The vertical singlet–triplet gap of NH₂CHCHCHCHCHNH, by partitioning

C₅H₈N₂ is the planar all-trans zigzag NH₂–CH–CH–CH–CH–CH–NH, numbered 1 to 7 in that order. Its chain bonds lie in the yz plane at ±30° to +y, with the even atoms towards +z, and all its angles are 120°, with the zigzag continued by the H on N7. It has N1–C2 = 1.37, C2–C3 = 1.37, C3–C4 = 1.44, C4–C5 = 1.37, C5–C6 = 1.45, C6–N7 = 1.28, N–H = 1.01 and C–H = 1.09 Å. Ĥ is the Coulomb Hamiltonian of 8 π electrons (44 more are frozen) in 7 orbitals: π₁² π₂² π₃² π₄² of Hartree–Fock (RHF) in cc-pVDZ, and the 3 virtual π combinations closest to the STO-3G space. Its rounded integrals define a finite-basis problem, not the continuum one. Energies are in mEh, with totals counted from E(RHF) = −302.859 Eh. The Fock levels are π₁ −515 (52% on N1), π₂ −459 (32% on C6), π₃ −382, π₄ −260 (27% on C5), π₅ 186 (25% on C4), π₆ 323 (27% on C6) and π₇ 421. Percentages are uncertified weights of orbitals on atoms and, below, of vectors in excitations i → a of the RHF determinant (only the largest are listed). The active orbitals are then relaxed to minimize the mean energy of the two states below (CASSCF), and keep their names.

Bound G = E(triplet) − E(singlet) between the lowest states of each spin in these orbitals (labels in Cs), from growing sets of perturbatively selected configurations. Bounds are rounded outwards. Widths are taken from the printed bounds; other table entries, intermediate steps and diagnostics use unrounded values.

As an exception, the bounds on G come from the printed bounds on the two energies. The Ritz bound U is rounded up.

Each set starts from the heaviest configuration in its spin's lowest state, as found by an untimed diagonalization. The kept configurations give a Ritz bound U, with residual r. Replacing Ĥ's block among the others by anything smaller gives a lower bound, as a small Schur complement. Two choices are a flat floor q, and a scaled diagonal U + κ(D − U), with D each configuration's mean energy. The best q and κ are found from that whole block, and proved by Cholesky factorizations. For small r, the scaled bound is usually about U − e₂/κ, where e₂ = Σr²/(D − U) is the second-order correction.

The singlet (490 ¹A′ states) starts from RHF's occupations. Its largest second-order terms are 7.83 (π₄² → π₅²), 5.44 (π₃ π₄ → π₅ π₆) and 4.44 (π₂ π₄ → π₅ π₇). With a residual norm of 232.02 and q = 134, the flat bound is 68.80 − √(65.20² + 232.02²) ≈ −172.3.
kept | ms | U | ‖r‖ | q | flat bound | e₂ | κ | scaled bound | state that limits κ
1 | 85 | 3.7 | 232 | 134 | −172.3 | 63.5 | 0.22 | −150.7 | 25% π₄² → π₅²
5 | 56 | −15.0 | 215 | 164 | −160.8 | 48.3 | 0.30 | −131.1 | 11% π₂ → π₅
16 | 66 | −38.7 | 180 | 169 | −156.9 | 31.0 | 0.37 | −115.4 | 9.1% π₄² → π₅ π₆
45 | 73 | −66.1 | 120 | 333 | −106.2 | 10.7 | 0.45 | −92.5 | 3.7% π₂ π₃ π₄ → π₅² π₆
104 | 83 | −76.5 | 67.1 | 400 | −88.2 | 2.68 | 0.49 | −82.7 | 4.3% π₂ π₄² → π₅² π₆
220 | 150 | −79.2 | 36.1 | 535 | −81.8 | 0.678 | 0.59 | −80.5 | 5.7% π₁ π₂ π₃ → π₅² π₆
With 104 kept, the scaled bound is 2.7 under the uncertified −80.043, and the flat one 8.2. Plain U − e₂ is no bound: with 1 kept it gives −59.8, above that −80.043.

The triplet (588 ³A′ states) starts from π₄ → π₅. Left outside is a state that is 43% π₃ → π₅, too low for a useful κ. With a residual norm of 221.57 and q = 93, the flat bound is 111.67 − √(18.67² + 221.57²) ≈ −110.7.
kept | ms | U | ‖r‖ | q | flat bound | e₂ | κ | scaled bound | state that limits κ
1 | 66 | 130.4 | 222 | 93 | −110.7 | – | – | – | 43% π₃ → π₅
5 | 130 | 103.5 | 213 | 165 | −87.9 | 63.5 | 0.17 | −60.6 | 40% π₂ → π₅
17 | 120 | 74.4 | 184 | 204 | −65.5 | 37.2 | 0.29 | −25.9 | 23% π₂ → π₅
51 | 98 | 50.6 | 142 | 265 | −37.4 | 20.2 | 0.42 | −0.9 | 15% π₁ π₄ → π₅²
122 | 110 | 32.3 | 99.3 | 499 | 6.7 | 7.42 | 0.52 | 15.6 | 5.4% π₁ π₂ π₃ → π₅² π₇
266 | 270 | 24.5 | 50.8 | 588 | 18.9 | 1.63 | 0.58 | 21.2 | 6.6% π₁² π₃ π₄ → π₅² π₆ π₇
With 122 kept, the scaled bound is 6.8 under the uncertified 22.401, and the flat one 16. Plain U − e₂ is no bound: with 5 kept it gives 40.0, above that 22.401. Ignoring the signs outside the kept 122, as Gershgorin's discs do, would cut κ from 0.52 to −0.94.

Row by row, with the better lower bound, G lies in [−114.4, 281.1], [−45.6, 234.6], [12.8, 189.8], [65.2, 143.1], [92.1, 115.0] and [100.4, 105.0]. The last is [2.73, 2.86] eV, with a width of 4.5% of the uncertified |G| = 102.4 mEh. In this space the singlet is lower, as row 3 is the first to show.

Varying C6–N7, with new orbitals and about 45% kept:
C6–N7 | singlet | energy | triplet | energy | G
1.10 Å | ¹A′, 88% RHF's occupations | [−19.3, −17.8] | ³A′, 79% π₄ → π₅ | [90.1, 93.5] | [107.9, 112.8]
1.28 Å | ¹A′, 86% RHF's occupations | [−80.5, −79.2] | ³A′, 74% π₄ → π₅ | [21.2, 24.5] | [100.4, 105.0]
1.40 Å | ¹A′, 83% RHF's occupations | [−65.0, −63.2] | ³A′, 68% π₄ → π₅ | [24.1, 27.5] | [87.3, 92.5]
1.50 Å | ¹A′, 80% RHF's occupations | [−37.8, −35.8] | ³A′, 63% π₄ → π₅ | [35.0, 38.2] | [70.8, 76.0]

So G falls at each step from 1.10 Å to 1.50 Å.